Covering a molecule with small reduced density matrices: 8 electrons in 7 orbitals of methyl vinyl ether

Methyl vinyl ether (C₃H₆O, SMILES COC=C, with its heavy atoms numbered from the left). Bond lengths in Å: C3–C4 1.32; C4–H9, C4–H10 1.07. We keep 8 electrons in 7 localized RHF/cc-pVDZ orbitals, and freeze the other 24. Filled in the mean field: 1 = σ(C3–C4), 2 = sp(O), 3 = σ(C4–H9), 4 = σ(C4–H10). Empty: 5 = σ*(C4–H9), 6 = σ*(C4–H10), 7 = σ*(C3–C4).

H = Σ h_pq E_pq + ½ Σ (pq|rs)(E_pq E_rs − δ_qr E_ps), where E_pq = a_p†a_q + b_p†b_q, and a and b annihilate up and down electrons. Our bounds are for this finite model, defined by these rounded integrals, with h_pq = h_qp, (pq|rs) = (qp|rs) = (rs|pq) and all others zero. Repulsion integrals under 15 were replaced by their mean field. All energies are in millihartree.
h11 = −3843, h22 = −2976, h33 = −3316, h44 = −3406, h55 = −2455, h66 = −2510, h77 = −2527, h12 = −11, h13 = −137, h14 = −141, h15 = −6, h16 = −4, h17 = 264, h23 = 13, h24 = −9, h27 = 30, h34 = −103, h35 = −420, h36 = 1, h37 = 17, h45 = 3, h46 = −369, h47 = 7, h56 = 25, h57 = −31, h67 = −31
(11|11) = 774, (11|22) = 276, (11|33) = 411, (11|44) = 411, (11|55) = 424, (11|66) = 424, (11|77) = 688, (22|22) = 888, (22|33) = 174, (22|44) = 215, (22|55) = 179, (22|66) = 210, (22|77) = 275, (33|33) = 699, (33|44) = 402, (33|55) = 644, (33|66) = 413, (33|77) = 428, (44|44) = 700, (44|55) = 414, (44|66) = 643, (44|77) = 427, (55|55) = 646, (55|66) = 425, (55|77) = 440, (66|66) = 645, (66|77) = 439, (77|77) = 669
(13|13) = 15, (15|15) = 19, (16|16) = 19, (17|17) = 143, (34|34) = 15, (35|35) = 153, (36|36) = 21, (37|37) = 21, (45|45) = 21, (46|46) = 153, (47|47) = 21, (56|56) = 22, (57|57) = 23, (67|67) = 23
(11|12) = −16, (11|34) = −16, (11|35) = 103, (11|36) = −30, (11|37) = −35, (11|45) = −31, (11|46) = 102, (11|47) = −32, (11|56) = −49, (22|17) = 32, (22|27) = −30, (22|35) = 25, (33|13) = 25, (33|15) = 28, (33|16) = −25, (33|17) = −82, (33|34) = 16, (33|45) = 29, (33|46) = 97, (33|47) = 29, (33|67) = 46, (44|14) = 23, (44|15) = −25, (44|16) = 27, (44|17) = −83, (44|34) = 17, (44|35) = 97, (44|36) = 30, (44|37) = 26, (44|57) = 43, (55|13) = 17, (55|15) = 20, (55|16) = −17, (55|17) = −91, (55|45) = 22, (55|46) = 104, (55|47) = 20, (55|67) = 36, (66|14) = 15, (66|15) = −16, (66|16) = 20, (66|17) = −90, (66|35) = 103, (66|36) = 22, (66|37) = 17, (66|57) = 34, (77|35) = 108, (77|36) = −19, (77|37) = −25, (77|45) = −19, (77|46) = 108, (77|47) = −23, (77|56) = −39
(13|15) = 15, (14|16) = 15, (15|16) = −16, (15|57) = −18, (16|67) = −18, (17|35) = −37, (17|46) = −36, (34|36) = 15, (34|45) = 15, (35|46) = 40, (36|37) = 16, (36|56) = 17, (37|57) = 18, (45|47) = 16, (45|56) = 17, (47|67) = 17

We want to raise a lower bound on the energy E of the lowest singlet by treating small clusters of orbitals exactly. Which clusters should they be, and how much does it matter that they agree where they overlap? The variational 2-RDM (two-electron reduced density matrix) lower bound, or bootstrap, is a semidefinite program. Its unknowns are the one- and two-body moments (expectation values), and it minimizes ⟨H⟩ under conditions that the true state meets. The moments that it finds, the minimizer, need not be those of any state. They can be taken real, and averaged over spin rotations. We start with the sum rules ⟨N⟩ = 8, ⟨E_pq N⟩ = 8⟨E_pq⟩ and ⟨S²⟩ = 0, and with ⟨O†O⟩ ≥ 0 for every O that removes two electrons (the P condition), adds two (Q) or moves one (G). At each step we try several further conditions, and keep the cheapest that gains at least nine tenths as much as the best.

For orbital 1, say, α1 = a1†a1, β1 = b1†b1, α1′ = 1 − α1, n1 = E11, m1 = 2 − n1, S1 is its spin, and z1 projects on zero occupation. A configuration lists the number of electrons in each orbital. The upper bound comes from a truncated configuration-interaction (CI) trial state, here multireference CISD (up to two electrons moved from 2222000, 2220020 or 2202200), at −16566.049. Its main configurations, with their weights rounded down, are 2222000 98.0%, 2220020 0.70%, 2202200 0.69%, 0222002 0.28%, 2211110 0.09%, 1212101 0.05%. We build several such states with the help of full CI, which is affordable here, and pick one with a small error. Full CI also guides the search, by showing how much is left to gain. Numbers are computed in floating point unless they are called proved. Proved bounds are rounded outwards. Unproved energies and gains can be off by 1 in their last digit, as we round them so that they add up. Working uses the printed numbers, an expectation value given without working uses the unrounded moments, and a 0 may be a small number rounded.

Step 1. P, Q and G give −16569.414, which leaves a gap of 3.365. We show a few of the moments, rounded, in units of 10⁻⁵. We mostly pick ones that differ a lot from the trial state's, or that a test below depends on.
moment | meaning | trial state | minimizer
z1 | σ(C3–C4) empty | 302 | 400
m3m4 | holes in σ(C4–H9) times holes in σ(C4–H10) | 133 | 740
m4n6 | holes in σ(C4–H10) times electrons in σ*(C4–H10) | 3034 | 3430
n6n7 | electrons in σ*(C4–H10) times electrons in σ*(C3–C4) | 77 | 631
S1·S7 | spin correlation of σ(C3–C4) and σ*(C3–C4) | −87 | −62
E65² | a pair from σ*(C4–H9) to σ*(C4–H10) | 288 | 627
E71² | a pair from σ(C3–C4) to σ*(C3–C4) | −10694 | −11426
Against the trial state, the minimizer changes the terms of H that move no electrons by +4.47. Among the others, it saves most on moving a pair from σ(C3–C4) to σ*(C3–C4) (−1.05), then two electrons from σ(C4–H9) to σ*(C4–H10) and σ*(C3–C4) (−0.70), then two electrons from σ(C4–H10) to σ*(C4–H9) and σ*(C3–C4) (−0.68).
With K = n5 + n6 + n7 electrons excited, ⟨K(K − 1)⟩/⟨K⟩ would be 1 for double excitations alone. It is 1.03 in the trial state and 1.79 in the minimizer, whose excitations come in larger bunches.

Erdahl's T1 condition is ⟨O†O + OO†⟩ ≥ 0 for any sum O of products of three annihilators. The three-body terms cancel. T2 is like T1, but for products of a creator followed by two annihilators. The negative eigenvalues of the whole T1 matrix, over spin orbitals, add up to −7264 in those units, with most weight on products of the orbitals 357 (6%), 356 (6%), 456 (6%) and 467 (6%). Those of T2 add up to −34703, led by 5†46 (3%), 6†35 (3%), 4†35 (3%) and 3†46 (3%).

To find the numbered tests, we scan thousands of simple inequalities at the minimizer, and pick a few that it breaks, favouring short ones with a large estimated gain.

(1) This tests the amplitude for moving a pair from σ*(C4–H9) to σ*(C4–H10) with the T1 operators u = a4a6b6, v = a4a5b5 and w = a4a7b7, writing (u,v) for ⟨u†v + vu†⟩.
(u,u) = ⟨α4α6β6 + α4′α6′β6′⟩ = ⟨α4′ − α4′α6 − α4′β6 + α6β6⟩ = 903 − 881 − 833 + 819 = 8
(v,v) = ⟨α4α5β5 + α4′α5′β5′⟩ = ⟨α4′ − α4′α5 − α4′β5 + α5β5⟩ = 903 − 191 − 184 + 812 = 1340
(w,w) = ⟨α4α7β7 + α4′α7′β7′⟩ = ⟨α4′ − α4′α7 − α4′β7 + α7β7⟩ = 903 − 152 − 164 + 373 = 960
(u,v) = ⟨a6†b6†b5a5⟩ = 314
(u,w) = ⟨a7†b7†b6a6⟩ = 215
(v,w) = ⟨a7†b7†b5a5⟩ = 204
For O = 7u − v − w, (O,O) = 49(8) + 1340 + 960 − 14(314) − 14(215) + 2(204) = −4306, which is impossible. The trial state gives 1227.

(2) X = β1′ + α7 − α1′ takes integer values, so X(X − 1) ≥ 0.
⟨½X(X − 1)⟩ = ⟨α1′ − α1′β1′ − α1′α7 + β1′α7⟩ = 434 − 400 − 423 + 381 = −8, which is impossible. The trial state gives 5.

We can ask that a few orbitals have a positive reduced density matrix, with only the electron numbers and spins that the other orbitals can complete. Its higher moments are new unknowns, shared with any other condition on those orbitals.
A condition's cost is its number of Lagrange multipliers: one for an equation or inequality, and r(r + 1)/2 for each spin block with r rows, which makes 3724 for P, Q and G. Its least eigenvalue is that of its matrix at the current minimizer, in the moments' units, with a row for each distinct product of operators. Its gain is the rise in the bound when we add it and solve again. A density matrix has a row for each allowed state. Higher moments are chosen to make the least eigenvalue as large as possible, even where kept conditions share them.
We rank the small sets of orbitals by an estimate of their gain, and try the leading ones and a few others. Once we have kept two sets of four orbitals, we rank only sets of three, and try a set of four only if a test points to it or it was a runner-up in the last step.
condition | cost | least eigenvalue | gain
density matrix of {1,7} | 15 | −2.5 | 0.039
density matrix of {1,3,7} | 105 | −5.9 | 0.225
density matrix of {1,6,7} | 105 | −6.7 | 0.207
density matrix of {3,4,5} | 105 | −5.7 | 0.251
density matrix of {3,4,6} | 105 | −5.7 | 0.254
density matrix of {1,5,6,7} | 902 | −4.4 | 1.481
density matrix of {4,5,6,7} | 902 | −4.9 | 1.338
We keep the density matrix of {1,5,6,7}, and the gap falls to 1.884.

T2′ extends T2 by letting each of its two squares add its own single annihilators, on any of the same orbitals, to O. Braces limit O to some orbitals. Doublet or quartet limits O to that spin. An independent density matrix keeps its higher moments to itself, which matters only if it has two or more orbitals in common with another. Three-positivity is ⟨O†O⟩ ≥ 0 for every O with terms of degree one and three, with the three-body moments as new unknowns.
How much of that density matrix was needed? Each of these follows from it, and is tried in its place.
condition | cost | least eigenvalue | gain | part of its gain
T1 on {1,5,6,7} | 220 | −108 | 0.502 | 34%
quartet T2 on {1,5,6,7} | 300 | −146 | 0.611 | 41%
density matrices of {1,5,6}, {1,5,7}, {1,6,7} and {5,6,7} | 420 | −7.7 | 0.641 | 43%
independent density matrices of {1,5,6}, {1,5,7}, {1,6,7} and {5,6,7} | 420 | – | 0.475 | 32%
T2′ on {1,5,6,7} | 2928 | −192 | 1.125 | 76%
T1 on {1,5,6,7} plus T2′ on {1,5,6,7} | 3148 | – | 1.135 | 77%
three-positivity on {1,5,6,7} | 5732 | −129 | 1.443 | 97%

Step 2. The unit is now 10⁻⁴.
moment | meaning | trial state | minimizer
m3m4 | holes in σ(C4–H9) times holes in σ(C4–H10) | 13 | 67
m3n5 | holes in σ(C4–H9) times electrons in σ*(C4–H9) | 300 | 326
n5n6 | electrons in σ*(C4–H9) times electrons in σ*(C4–H10) | 13 | 66
E65² | a pair from σ*(C4–H9) to σ*(C4–H10) | 29 | 63
E71² | a pair from σ(C3–C4) to σ*(C3–C4) | −1069 | −1101
⟨K(K − 1)⟩/⟨K⟩ is 1.50, against 1.03 in the trial state.

(3) This tests the amplitude for moving a pair from σ*(C4–H9) to σ*(C4–H10) with the T1 operators u = a3a5b5 and v = a3a6b6.
(u,u) = ⟨α3α5β5 + α3′α5′β5′⟩ = ⟨α3′ − α3′α5 − α3′β5 + α5β5⟩ = 87 − 84 − 79 + 79 = 3
(v,v) = ⟨α3α6β6 + α3′α6′β6′⟩ = ⟨α3′ − α3′α6 − α3′β6 + α6β6⟩ = 87 − 17 − 16 + 80 = 134
(u,v) = ⟨a6†b6†b5a5⟩ = 32
For O = 5u − v, (O,O) = 25(3) + 134 − 10(32) = −111, which is impossible. The trial state gives 94.

condition | cost | least eigenvalue | gain if independent | gain
density matrix of {2,3,5} | 105 | −0.02 | – | 0.002
density matrix of {3,4,5} | 105 | −0.68 | – | 0.236
density matrix of {3,4,6} | 105 | −0.71 | – | 0.230
density matrix of {3,5,6} | 105 | −0.61 | 0.150 | 0.169
density matrix of {4,5,6} | 105 | −0.63 | 0.157 | 0.173
density matrix of {1,3,4,6} | 902 | −0.32 | 0.500 | 0.527
density matrix of {3,4,5,6} | 902 | −0.54 | 0.694 | 0.721
density matrix of {4,5,6,7} | 902 | −0.29 | 0.600 | 0.665
We keep the density matrix of {3,4,5,6}, and the gap falls to 1.163.

Step 3. The unit is now 10⁻⁵.
moment | meaning | trial state | minimizer
m3n7 | holes in σ(C4–H9) times electrons in σ*(C3–C4) | 109 | 275
m4n6 | holes in σ(C4–H10) times electrons in σ*(C4–H10) | 3034 | 3210
m4n7 | holes in σ(C4–H10) times electrons in σ*(C3–C4) | 109 | 263
n6n7 | electrons in σ*(C4–H10) times electrons in σ*(C3–C4) | 77 | 226
E71² | a pair from σ(C3–C4) to σ*(C3–C4) | −10694 | −10968
⟨K(K − 1)⟩/⟨K⟩ is 1.20, against 1.03 in the trial state.

The negative eigenvalues of T1 add up to −1740, led by 357 (9%), 146 (9%), 467 (8%) and 135 (8%). Those of T2 add up to −6596, led by 3†46 (4%), 7†46 (4%), 4†35 (3%) and 5†46 (3%).

(4) This tests the amplitude for moving an electron from σ*(C4–H10) to σ*(C3–C4) with the T1 operators u = a1a4a6, v = a1a4a7 and w = a4a6a7.
(u,u) = ⟨α1α4α6 + α1′α4′α6′⟩ = ⟨α6 + α1′α4′ − α1′α6 − α4′α6⟩ = 861 + 49 − 65 − 837 = 8
(v,v) = ⟨α1α4α7 + α1′α4′α7′⟩ = ⟨α7 + α1′α4′ − α1′α7 − α4′α7⟩ = 410 + 49 − 375 − 67 = 17
(w,w) = ⟨α4α6α7 + α4′α6′α7′⟩ = ⟨α4′ − α4′α6 − α4′α7 + α6α7⟩ = 868 − 837 − 67 + 53 = 17
(u,v) = ⟨a7†a6 − a7†a6α1′ − a7†a6α4′⟩ = 6 − (−3) − (−16) = 25
(u,w) = ⟨−a7†a1α4′ + a7†a1α6⟩ = −(−6) + (−5) = 1
(v,w) = ⟨a6†a1α4′ − a6†a1α7⟩ = 16 − 2 = 14
For O = 2u − 2v + w, (O,O) = 4(8) + 4(17) + 17 − 8(25) + 4(1) − 4(14) = −135, which is impossible. The trial state gives 31.

condition | cost | least eigenvalue | gain if independent | gain
density matrix of {1,3,5} | 105 | −1.3 | 0.009 | 0.014
density matrix of {1,4,6} | 105 | −1.0 | 0.008 | 0.013
density matrix of {2,3,4} | 105 | 0 | 0.000 | 0.000
density matrix of {4,6,7} | 105 | −0.72 | 0.005 | 0.012
density matrix of {1,4,6,7} | 902 | −1.2 | 0.184 | 0.255
density matrix of {4,5,6,7} | 902 | −0.97 | 0.234 | 0.364
We keep the density matrix of {4,5,6,7}, and the gap falls to 0.799.

Step 4. The unit is now 10⁻⁴.
moment | meaning | trial state | minimizer
m1m3 | holes in σ(C3–C4) times holes in σ(C4–H9) | 8 | 21
m1n6 | holes in σ(C3–C4) times electrons in σ*(C4–H10) | 11 | 22
m1n7 | holes in σ(C3–C4) times electrons in σ*(C3–C4) | 127 | 135
n5n7 | electrons in σ*(C4–H9) times electrons in σ*(C3–C4) | 8 | 21
E64² | a pair from σ(C4–H10) to σ*(C4–H10) | −1684 | −1705
Against the trial state, the minimizer changes the terms of H that move no electrons by +2.00. Among the others, it saves most on moving a pair from σ(C4–H10) to σ*(C4–H10) (−0.32), then two electrons from σ(C3–C4) and σ(C4–H9) to σ*(C4–H9) and σ*(C3–C4) (−0.29), then a pair from σ(C3–C4) to σ*(C3–C4) (−0.26).

(5) This tests the amplitude for moving an electron from σ*(C4–H10) to σ*(C3–C4) with the T1 operators u = a1a4a6, v = a1a4a7 and w = a1a6a7.
(u,u) = ⟨α1α4α6 + α1′α4′α6′⟩ = ⟨α6 + α1′α4′ − α1′α6 − α4′α6⟩ = 85 + 4 − 6 − 83 = 0
(v,v) = ⟨α1α4α7 + α1′α4′α7′⟩ = ⟨α7 + α1′α4′ − α1′α7 − α4′α7⟩ = 40 + 4 − 37 − 6 = 1
(w,w) = ⟨α1α6α7 + α1′α6′α7′⟩ = ⟨α1′ − α1′α6 − α1′α7 + α6α7⟩ = 39 − 6 − 37 + 4 = 0
(u,v) = ⟨a7†a6 − a7†a6α1′ − a7†a6α4′⟩ = 0 − 0 − (−1) = 1
(u,w) = ⟨a7†a4α1′ − a7†a4α6⟩ = −1 − 0 = −1
(v,w) = ⟨−a6†a4α1′ + a6†a4α7⟩ = −0 + 0 = 0
For O = u − v + w, (O,O) = 0 + 1 + 0 − 2(1) + 2(−1) − 2(0) = −3, which is impossible. The trial state gives 1.3.

condition | cost | least eigenvalue | gain if independent | gain
density matrix of {1,3,5} | 105 | −0.14 | 0.018 | 0.023
density matrix of {1,3,7} | 105 | −0.10 | 0.013 | 0.023
density matrix of {1,4,6} | 105 | −0.11 | 0.008 | 0.012
density matrix of {2,3,4} | 105 | 0 | 0.000 | 0.000
density matrix of {1,4,6,7} | 902 | −0.09 | 0.140 | 0.227
We keep the density matrix of {1,4,6,7}, and the gap falls to 0.572.

Step 5. The unit is now 10⁻⁵.
moment | meaning | trial state | minimizer
m1m3 | holes in σ(C3–C4) times holes in σ(C4–H9) | 76 | 226
m3n5 | holes in σ(C4–H9) times electrons in σ*(C4–H9) | 3003 | 3121
m3n7 | holes in σ(C4–H9) times electrons in σ*(C3–C4) | 109 | 251
n5n7 | electrons in σ*(C4–H9) times electrons in σ*(C3–C4) | 81 | 233
E53² | a pair from σ(C4–H9) to σ*(C4–H9) | −16745 | −16932

The negative eigenvalues of T1 add up to −808, led by 135 (9%), 137 (8%), 357 (8%) and 355 (7%). Those of T2 add up to −3077, led by 1†35 (5%), 3†17 (5%), 7†35 (5%) and 3†35 (5%).

(6) This tests the amplitude for moving an electron from σ(C3–C4) to σ*(C4–H9) with the T1 operators u = a1a3a7, v = a3a5a7 and w = a1a3a5.
(u,u) = ⟨α1α3α7 + α1′α3′α7′⟩ = ⟨α7 + α1′α3′ − α1′α7 − α3′α7⟩ = 387 + 57 − 363 − 65 = 16
(v,v) = ⟨α3α5α7 + α3′α5′α7′⟩ = ⟨α3′ − α3′α5 − α3′α7 + α5α7⟩ = 838 − 818 − 65 + 57 = 12
(w,w) = ⟨α1α3α5 + α1′α3′α5′⟩ = ⟨α5 + α1′α3′ − α1′α5 − α3′α5⟩ = 844 + 57 − 66 − 818 = 17
(u,v) = ⟨a5†a1α3′ − a5†a1α7⟩ = 17 − (−4) = 21
(u,w) = ⟨a7†a5 − a7†a5α1′ − a7†a5α3′⟩ = 3 − 2 − (−9) = 10
(v,w) = ⟨−a7†a1α3′ + a7†a1α5⟩ = −(−9) + (−8) = 1
For O = 2u − 2v − w, (O,O) = 4(16) + 4(12) + 17 − 8(21) − 4(10) + 4(1) = −75, which is impossible. The trial state gives 71.

condition | cost | least eigenvalue | gain if independent | gain
density matrix of {1,3,5} | 105 | −1.6 | 0.044 | 0.058
density matrix of {1,3,7} | 105 | −1.5 | 0.036 | 0.043
density matrix of {2,4,7} | 105 | 0 | 0.000 | 0.000
density matrix of {3,5,7} | 105 | −0.25 | 0.001 | 0.025
density matrix of {1,3,5,7} | 902 | −1.5 | 0.179 | 0.238
The last addition has raised the gain of the density matrix of {1,3,5} from 0.023 to 0.058. We keep the density matrix of {1,3,5,7}, and the gap falls to 0.334.

These five additions cost 4510. Leaving out each addition in turn would lose 0.251, 0.288, 0.268, 0.245 and 0.238. For comparison, P, Q and G would leave 1.877 with the density matrices of all triples at a cost of 3675, or 0.393 with all of T1 at a cost of 6958, or 0.060 with all of T2′ at a cost of 74781.

For the conditions that we kept, the Lagrange multipliers write H as a constant plus terms with nonnegative expectation values (a sum-of-squares certificate, too long to print). Rounding them and the trial state, checking in exact arithmetic and rounding the result outwards proves −16566.384 ≤ E ≤ −16566.048.
Evaluating the certificate in the trial state shows where the remaining gap is, rounded so as to add up: 0.019 in P, 0.039 in Q, 0.125 in G, 0.016 in the density matrix of {1,5,6,7}, 0.038 in the density matrix of {3,4,5,6}, 0.018 in the density matrix of {4,5,6,7}, 0.035 in the density matrix of {1,4,6,7} and 0.044 in the density matrix of {1,3,5,7}. Full CI gives −16566.085, so 0.036 of the gap is the trial state's own error.